BeHe₃⁹⁺ as a square: a two-sided bound from Temple's inequality, with the next level bounded by Sturmians

An electron moves around these fixed nuclei, with positions (x, y, z) in bohr:
  1: charge 4 at (0.058, 0.058, 0)
  2: charge 2 at (−0.262, 0.058, 0)
  3: charge 2 at (−0.262, −0.262, 0)
  4: charge 2 at (0.058, −0.262, 0)
E is the ground-state energy. In atomic units, without the constant repulsion between the nuclei, H = −∇²/2 + V, where V is the sum over the nuclei of −(charge)/(distance from the nucleus). Write Δ for ∇².
A variational calculation with many Gaussians gives E ≈ −25.031 (computed). It guides the search, but the proof does not rely on it. The task is to bound E from both sides, without a basis set. Proved bounds are rounded outwards at each step, and the window comes from the printed bounds.

Let E₁ be the next level among states that are even in z, as the lowest one is. On these states (H − E)(H − E₁) ≥ 0, as no level lies between. For a trial state with mean ⟨H⟩ < E₁ and variance σ² = ⟨H²⟩ − ⟨H⟩², that gives
  ⟨H⟩ − σ²/(E₁ − ⟨H⟩) ≤ E ≤ ⟨H⟩ (Temple's inequality).
E₁ may be replaced by a proved lower bound that is still above ⟨H⟩, but not by a variational estimate, which is too high. So first bound E₁ from below.

Let T = (k² − ∇²)/2. By the Birman–Schwinger principle, H has as many levels below −k²/2 as −kT⁻¹V has eigenvalues above k. For one nucleus of charge Z, that operator's eigenvalues are Z/n, and its eigenfunctions are the Sturmians of shell n, which are hydrogen-like orbitals that all have the exponent k. Keep the shells n ≤ N on each nucleus, and raise its other eigenvalues to Z/(N + 1). In the inner product ⟨f|T|g⟩, that gives
  −kT⁻¹V ≤ C + F,
where the number C is the sum of Z/(N + 1) over the nuclei, and F is the sum of Z(1/n − 1/(N + 1)) times the projection on each shell that is kept. F has finite rank, so its eigenvalues are those of a small matrix of the Sturmians' overlaps. These are polynomials times exponentials, such as (1 + kR) exp(−kR) for two 1s Sturmians a distance R apart. If C plus F's second largest eigenvalue on these states is at most k, then E₁ ≥ −k²/2. Each step tries one more shell on each group of nuclei, up to N = 3, and keeps the best if it gains enough. Here are the smallest such k, rounded up, as shells are added, where N is listed for the groups of nuclei {1}, {2, 4} and {3}:
  N | size of the matrix | C | k | F's two largest eigenvalues | −k²/2, rounded down
  1, 1, 1 | 4 | 5.000 | 6.04 | 2.770, 1.039 | −18.25
  2, 1, 1 | 7 | 4.333 | 5.87 | 3.451, 1.529 | −17.23
  1, 2, 1 | 10 | 4.333 | 5.68 | 3.438, 1.343 | −16.14 (kept)
  1, 1, 2 | 7 | 4.667 | 5.9 | 3.051, 1.232 | −17.41
  2, 2, 1 | 13 | 3.667 | 5.49 | 4.145, 1.818 | −15.08 (kept)
  1, 3, 1 | 22 | 4.000 | 5.62 | 3.768, 1.615 | −15.80
  1, 2, 2 | 13 | 4.000 | 5.54 | 3.755, 1.537 | −15.35
  3, 2, 1 | 19 | 3.333 | 5.47 | 4.479, 2.132 | −14.97
  2, 3, 1 | 25 | 3.333 | 5.42 | 4.483, 2.081 | −14.69
  2, 2, 2 | 16 | 3.333 | 5.31 | 4.484, 1.967 | −14.10 (kept)
One more step, not shown, raises the bound by less than 5% of its distance from the computed E, so it is not kept. At k = 5.31, the condition was verified in interval arithmetic, which proves E₁ ≥ −14.1.

Terms that are alike share a coefficient, and are written as sums:
  Σ is over all the nuclei
  Σ_A is over nucleus 1
  Σ_B is over nuclei 2 and 4
  Σ_K is over the pairs (1, 2) and (1, 4), 0.32 apart
  Σ_L is over the pairs (2, 3) and (4, 3), 0.32 apart
  Σ_M is over the pair (1, 3), 0.45 apart
  Σ_N is over the pair (2, 4), 0.45 apart
  Σ_T is over the triples (1, 2, 3) and (1, 4, 3)
  Σ_U is over the triple (1, 2, 4)
Inside a sum, a, b and d are the electron's distances from the first, second and third nucleus. So |∇a| = 1 and Δa = 2/a, and c = ∇a·∇b is the cosine of the angle between the directions to the two nuclei. Also r² = x² + y² + z².

Now take ψ = P, with P a combination of Slater-like functions, so that Hψ = VP − ΔP/2. The variance is the mean square of Hψ/ψ − ⟨H⟩, the deviation of the local energy. The tables of regions show where that is large, but do not steer the search. Each round scans a fixed list of functions, with exponents and constants sized from the variational calculation, skipping any that are nearly combinations of those in use. Of the candidates that do not raise ⟨H⟩ too far, it keeps the one that gives the least σ². The others shown are sampled afterwards, favouring a low σ² or ⟨H⟩ but leaving out near-ties with the one kept. These rounds are only computed, and the last state is then treated rigorously.

Using the computed E, draw an exponent at random near 0.9√(−2E), and round it. Start with equal orbitals on all the nuclei, P = Σ(exp(−6.7a)).
Then ⟨H⟩ ≈ −23.3 and σ² ≈ 250. Temple's correction is about 250/9.2 ≈ 27.

Round 1. The variance comes from these regions:
  region | probability | share of σ² | mean deviation there
  within 0.1 of nucleus 1 | 3% | 3% | 1
  within 0.1 of nucleus 2 or 4 | 7% | 55% | 28
  within 0.1 of nucleus 3 | 3% | 29% | 29
  in between | 85% | 13% | −3
  over 0.5 from every nucleus | 2% | under 0.5% | −2.7
Some of the candidates have these Laplacians:
  f = Σ_M((a + b) exp(−3.35a − 3.35b)), Δf = Σ_M((2/a − 6.7(a + b)/a + 2/b − 6.7(a + b)/b − 13.4(1 + c) + 22.445(1 + c)(a + b)) exp(−3.35a − 3.35b)).
  f = Σ_M(exp(−5a − 5b)), Δf = Σ_M((−10/a − 10/b + 50 + 50c) exp(−5a − 5b)).
  f = Σ_K(exp(−3.35a − 3.35b)), Δf = Σ_K((−6.7/a − 6.7/b + 22.445(1 + c)) exp(−3.35a − 3.35b)).
  f = z² exp(−6.7√(0.1 + r²))/(0.1 + r²), Δf = (2/(0.1 + r²) − 46.9z²/((0.1 + r²)√(0.1 + r²)) − 14z²/(0.1 + r²)² + 44.89r²z²/(0.1 + r²)² + 33.5r²z²/((0.1 + r²)²√(0.1 + r²)) + 8r²z²/(0.1 + r²)³) exp(−6.7√(0.1 + r²)).
  f = Σ_K((b² − a²) exp(−10b)), Δf = Σ_K((20a²/b − 60b − 100a² + 40ac + 100b²) exp(−10b)).
  f = exp(−10√(0.2 + r²)), Δf = (100r²/(0.2 + r²) + 10r²/((0.2 + r²)√(0.2 + r²)) − 30/√(0.2 + r²)) exp(−10√(0.2 + r²)).
With the coefficients that minimize σ² for each of the 90 candidates, the results include:
  function | its coefficient | ⟨H⟩ | σ²
  Σ_M((a + b) exp(−3.35a − 3.35b)) | 18 | −23.78 | 32.8
  Σ_T(exp(−2.3a − 2.3b − 2.3d)) | 16 | −24.10 | 30.5
  Σ_M(exp(−5a − 5b)) | 10 | −23.38 | 164
  Σ_K(exp(−3.35a − 3.35b)) | 22 | −24.64 | 28.9
  z² exp(−6.7√(0.1 + r²))/(0.1 + r²) | 11 | −23.41 | 204
  Σ_K((b² − a²) exp(−10b)) | 4.4 | −24.06 | 131
  exp(−10√(0.2 + r²)) | 160 | −24.81 | 43.0
Keep Σ_K(exp(−3.35a − 3.35b)). Rounded, P = Σ(exp(−6.7a)) + 20 Σ_K(exp(−3.35a − 3.35b)).
Then ⟨H⟩ ≈ −24.6 and σ² ≈ 29. Temple's correction is about 29/11 ≈ 2.6.

Round 2. The variance comes from these regions:
  region | probability | share of σ² | mean deviation there
  within 0.1 of nucleus 1 | 6% | 9% | −3
  within 0.1 of nucleus 2 or 4 | 5% | 49% | 12
  within 0.1 of nucleus 3 | 1% | 6% | −15
  in between | 86% | 36% | −0.4
  over 0.5 from every nucleus | 2% | under 0.5% | −1.1
Some of the candidates have these Laplacians:
  f = Σ_A(exp(−6.7a)), Δf = Σ_A((44.89 − 13.4/a) exp(−6.7a)).
  f = Σ_K((a + b) exp(−3.35a − 3.35b)), Δf = Σ_K((2/a − 6.7(a + b)/a + 2/b − 6.7(a + b)/b − 13.4(1 + c) + 22.445(1 + c)(a + b)) exp(−3.35a − 3.35b)).
  f = Σ_K(exp(−3.35a − 6.7b)), Δf = Σ_K((−6.7/a − 13.4/b + 11.2225(5 + 4c)) exp(−3.35a − 6.7b)).
  f = Σ_L((a − b) exp(−6.7a)), Δf = Σ_L((2/a − 13.4(a − b)/a − 2/b + 13.4(c − 1) + 44.89(a − b)) exp(−6.7a)).
  f = Σ_N((a − b)² exp(−3.35a − 3.35b)), Δf = Σ_N((4(a − b)/a − 6.7(a − b)²/a − 4(a − b)/b − 6.7(a − b)²/b + 4(1 − c) + 22.445(1 + c)(a − b)²) exp(−3.35a − 3.35b)).
With the coefficients that minimize σ² for each of the 89 candidates, the results include:
  function | its coefficient | ⟨H⟩ | σ²
  Σ_A(exp(−6.7a)) | 7.6 | −24.61 | 19.3
  Σ_K((a + b) exp(−3.35a − 3.35b)) | 7.0 | −24.75 | 19.0
  Σ_K(exp(−3.35a − 6.7b)) | −4.6 | −24.94 | 4.77
  Σ_L((a − b) exp(−6.7a)) | 2.9 | −24.96 | 7.03
  Σ_N((a − b)² exp(−3.35a − 3.35b)) | −22 | −24.92 | 8.40
Keep Σ_K(exp(−3.35a − 6.7b)). Rounded, P = Σ(exp(−6.7a)) + 9 Σ_K(exp(−3.35a − 3.35b)) − 5 Σ_K(exp(−3.35a − 6.7b)).
Then ⟨H⟩ ≈ −24.94 and σ² ≈ 4.9. Temple's correction is about 4.9/11 ≈ 0.45.

Round 3. The variance comes from these regions:
  region | probability | share of σ² | mean deviation there
  within 0.1 of nucleus 1 | 5% | 13% | −1.6
  within 0.1 of nucleus 2 or 4 | 4% | 10% | −0.7
  within 0.1 of nucleus 3 | 1% | 13% | −1
  in between | 87% | 64% | 0.1
  over 0.5 from every nucleus | 3% | under 0.5% | 0.3
Some of the candidates have these Laplacians:
  f = Σ_L(ab exp(−10a − 10b)), Δf = Σ_L((2a/b + 2b/a − 20a(2 + c) − 20b(2 + c) + 2c + 200ab(1 + c)) exp(−10a − 10b)).
  f = Σ_L((a − b)² exp(−3.35a − 3.35b)), Δf = Σ_L((4(a − b)/a − 6.7(a − b)²/a − 4(a − b)/b − 6.7(a − b)²/b + 4(1 − c) + 22.445(1 + c)(a − b)²) exp(−3.35a − 3.35b)).
  f = Σ_M(exp(−5.36a − 1.34b)), Δf = Σ_M((−10.72/a − 2.68/b + 1.7956(17 + 8c)) exp(−5.36a − 1.34b)).
  f = Σ_K((a + b)² exp(−3.35a − 3.35b)), Δf = Σ_K((4(a + b)/a − 6.7(a + b)²/a + 4(a + b)/b − 6.7(a + b)²/b + 4(1 + c) − 26.8(1 + c)(a + b) + 22.445(1 + c)(a + b)²) exp(−3.35a − 3.35b)).
With the coefficients that minimize σ² for each of the 88 candidates, the results include:
  function | its coefficient | ⟨H⟩ | σ²
  Σ_L(ab exp(−10a − 10b)) | 99 | −24.971 | 3.43
  Σ_L((a − b)² exp(−3.35a − 3.35b)) | −5.7 | −24.986 | 1.92
  Σ_M(exp(−5.36a − 1.34b)) | 2.2 | −24.936 | 3.69
  Σ_K((a + b)² exp(−3.35a − 3.35b)) | no gain (meaning under about 1%)
  Σ_T(exp(−2.3a − 2.3b − 2.3d)) | 1.9 | −24.987 | 3.82
Keep Σ_L((a − b)² exp(−3.35a − 3.35b)). Rounded, P = Σ(exp(−6.7a)) + 4.4 Σ_K(exp(−3.35a − 3.35b)) − 2.6 Σ_K(exp(−3.35a − 6.7b)) − 6 Σ_L((a − b)² exp(−3.35a − 3.35b)).
Then ⟨H⟩ ≈ −24.99 and σ² ≈ 2.0. Temple's correction is about 2.0/11 ≈ 0.18.

Round 4. The variance comes from these regions:
  region | probability | share of σ² | mean deviation there
  within 0.1 of nucleus 1 | 5% | 1% | −0.3
  within 0.1 of nucleus 2 or 4 | 4% | 15% | 0.6
  within 0.1 of nucleus 3 | 1% | 12% | −4.4
  in between | 87% | 72% | within ±0.05
  over 0.5 from every nucleus | 3% | under 0.5% | 0.19
Some of the candidates have these Laplacians:
  f = Σ_N((a − b) exp(−6.7a) + (b − a) exp(−6.7b)), Δf = Σ_N((2/a − 13.4(a − b)/a − 2/b + 13.4(c − 1) + 44.89(a − b)) exp(−6.7a) + (−2/a + 2/b − 13.4(b − a)/b + 13.4(c − 1) + 44.89(b − a)) exp(−6.7b)).
  f = Σ_M((a² − b²) exp(−10a)), Δf = Σ_M((−60a + 20b²/a + 100a² − 100b² + 40bc) exp(−10a)).
  f = Σ_M(a² exp(−6.7b)), Δf = Σ_M((6 − 13.4a²/b + 44.89a² − 26.8ac) exp(−6.7b)).
  f = Σ_A(exp(−10a)), Δf = Σ_A((100 − 20/a) exp(−10a)).
  f = Σ_L(exp(−3.35a − 6.7b)), Δf = Σ_L((−6.7/a − 13.4/b + 11.2225(5 + 4c)) exp(−3.35a − 6.7b)).
With the coefficients that minimize σ² for each of the 87 candidates, the results include:
  function | its coefficient | ⟨H⟩ | σ²
  Σ_N((a − b) exp(−6.7a) + (b − a) exp(−6.7b)) | 0.53 | −25.017 | 0.944
  Σ_M((a² − b²) exp(−10a)) | no gain
  Σ_N((a − b)² exp(−3.35a − 3.35b)) | −6.7 | −25.024 | 0.517
  Σ_M(a² exp(−6.7b)) | 0.67 | −24.992 | 1.77
  Σ_A(exp(−10a)) | no gain
  Σ_L(exp(−3.35a − 6.7b)) | 0.37 | −25.000 | 1.49
Keep Σ_N((a − b)² exp(−3.35a − 3.35b)). Rounded, P = Σ(exp(−6.7a)) + 3.3 Σ_K(exp(−3.35a − 3.35b)) − 1.3 Σ_K(exp(−3.35a − 6.7b)) − 5.6 Σ_L((a − b)² exp(−3.35a − 3.35b)) − 7 Σ_N((a − b)² exp(−3.35a − 3.35b)).
Then ⟨H⟩ ≈ −25.025 and σ² ≈ 0.53. Temple's correction is about 0.53/11 ≈ 0.048.

Round 5. The variance comes from these regions:
  region | probability | share of σ² | mean deviation there
  within 0.1 of nucleus 1 | 5% | 18% | 0.5
  within 0.1 of nucleus 2 or 4 | 4% | 12% | −0.2
  within 0.1 of nucleus 3 | 1% | 7% | −0.5
  in between | 87% | 63% | within ±0.05
  over 0.5 from every nucleus | 3% | under 0.5% | −0.12
Some of the candidates have these Laplacians:
  f = Σ_B(exp(−10a)), Δf = Σ_B((100 − 20/a) exp(−10a)).
  f = exp(−6.7√(0.1 + r²)), Δf = (44.89r²/(0.1 + r²) + 6.7r²/((0.1 + r²)√(0.1 + r²)) − 20.1/√(0.1 + r²)) exp(−6.7√(0.1 + r²)).
  f = Σ_M(b exp(−6.7a)), Δf = Σ_M((2/b − 13.4b/a + 44.89b − 13.4c) exp(−6.7a)).
With the coefficients that minimize σ² for each of the 86 candidates, the results include:
  function | its coefficient | ⟨H⟩ | σ²
  Σ_B(exp(−10a)) | 0.18 | −25.027 | 0.350
  Σ_U(abd exp(−2.3a − 2.3b − 2.3d)) | 1.7 | −25.024 | 0.489
  exp(−6.7√(0.1 + r²)) | 1.1 | −25.027 | 0.328
  Σ_M(exp(−5.36a − 1.34b)) | −0.19 | −25.024 | 0.489
  Σ_M(b exp(−6.7a)) | no gain
Keep exp(−6.7√(0.1 + r²)). Rounded, P = Σ(exp(−6.7a)) + 2.7 Σ_K(exp(−3.35a − 3.35b)) − Σ_K(exp(−3.35a − 6.7b)) − 5.8 Σ_L((a − b)² exp(−3.35a − 3.35b)) − 6.8 Σ_N((a − b)² exp(−3.35a − 3.35b)) + exp(−6.7√(0.1 + r²)).
Then ⟨H⟩ ≈ −25.027 and σ² ≈ 0.33. Temple's correction is about 0.33/11 ≈ 0.030.
One more round still finds a gain, but only five rounds were planned, so stop here.

For the last state kept, integration with interval arithmetic on boxes, with separate bounds at the nuclei and far away, gives −25.0293 ≤ ⟨H⟩ ≤ −25.0241 and σ² ≤ 0.334. Temple's correction is at most 0.334/10.9 ≤ 0.0307, which proves −25.0600 ≤ E ≤ −25.0241, a window of 0.036.